Ground state of 8 particles with the Coulomb repulsion 1/r on an oblate spheroid

8 identical classical particles lie on the spheroid ρ² + (z/0.5)² = 1 (ρ is the distance from the z axis). Each of the 28 pairs adds v = 1/r, with r the straight-line distance. Enclose the lowest energy E₀ over all configurations.

Bounds are rounded outwards (lower ones down, upper ones up). Gaps come from the printed bounds.

The tangent in r² at r = 1.51 gives v ≥ 0.99337 − 0.14523r² (rounded outwards). All points lie in a ball of squared radius 1, so Σ_pairs r² ≤ 64, and E₀ ≥ 18.51. A regular 8-gon at ρ = 1 has the distances 0.765, 1.414, 1.848, 2. Unrounded, they give v = 1.30656, 0.707107, 0.541196, 0.500000, so E₀ ≤ 22.4390.

The best of 600 numerical descents (point group C7v), with its particles grouped by place on the meridian, and with distances and energies from the unrounded positions:
particles | ρ | z | azimuths φ (°) | nearest r | Σv within
7 | 0.998 | 0.031 | 0 51 103 154 206 257 309 | 0.866 | 16.163468
1 | 0 | −0.5 | – | 1.13 | 0
Pairs between rows add 6.192714. The total, verified and rounded up, gives E₀ ≤ 22.35619.

Let K(x, x′) = Σ_m K_m(s, s′) cos m(φ − φ′), s being the place on the meridian. If each K_m is a positive semidefinite form in a few functions of s, then Σ_ij K, with i = j included, is a sum of squares. Subtracting it and sharing the one-body terms among the pairs gives E₀ ≥ 28 min [v − 2K(x, x′) + W(x) + W(x′)] with W = −K(x, x)/7. With functions adapted to the trial configuration above, a semidefinite program picks K at sampled positions, and the minimum is then bounded rigorously on small cells that cover all positions. Its dual, the relaxed optimum, is a pair distribution that no configuration need have. The table gives its (uncertified) particle count and mean z in zones cut midway between the rows above, omitting zones with under 0.01 and merging neighbours whose means nearly coincide. Gaps are relative to 8a|v′(a)| = 9.24, with a = 0.866 the median nearest distance.
functions for m = 0, 1, … | relaxed optimum | lower bound | gap | seconds
3 1 1 | 8 at ≈0 | 20.58 | 19% | 5.4
4 2 1 1 | 8 at ≈0 | 21.628 | 7.9% | 4.3
5 3 2 2 1 1 | 7.66 at 0.02, 0.34 at −0.48 | 22.3397 | 0.18% | 5.9
7 5 4 3 3 2 1 1 | 7.01 at 0.03, 0.99 at −0.5 | 22.35539 | 0.0087% | 6.7

A harmonic costs nothing on a thin ring where its own sum vanishes. On the trial's largest row, the unrounded angles give Σ_ij cos m(φ − φ′) = 0, 0, 0, 0, 0, 0, 49 for m = 1 to 7. Most of the best kernel's gap of 0.00080 is lost in passing from sampled positions to whole cells.

The number n of particles with z > 0.5 cos(25π/32) ≈ −0.387 is 7 in the trial and 7.01 in the best kernel's relaxed optimum. Once n is fixed, pairs with two, one or no particles there can have separate minima. For n = 7 a new kernel gives 21 × 0.79352469 + 7 × 0.81307703 ≥ 22.35555. One more kernel is made for n = 0 to 6 together and one for n = 8 (17 s in all), and each n takes the best bound from any kernel, the earlier ones included:
n | E, at least
0 to 4 | 23.70953
5 | 23.29096
6 | 22.83444
7 | 22.35555
8 | 22.35539
Bounds above 22.35619 rule out all but n = 7 and 8 for a ground state. In all, 22.35539 ≤ E₀ ≤ 22.35619, a gap of 0.0087% against the tangent's 42%.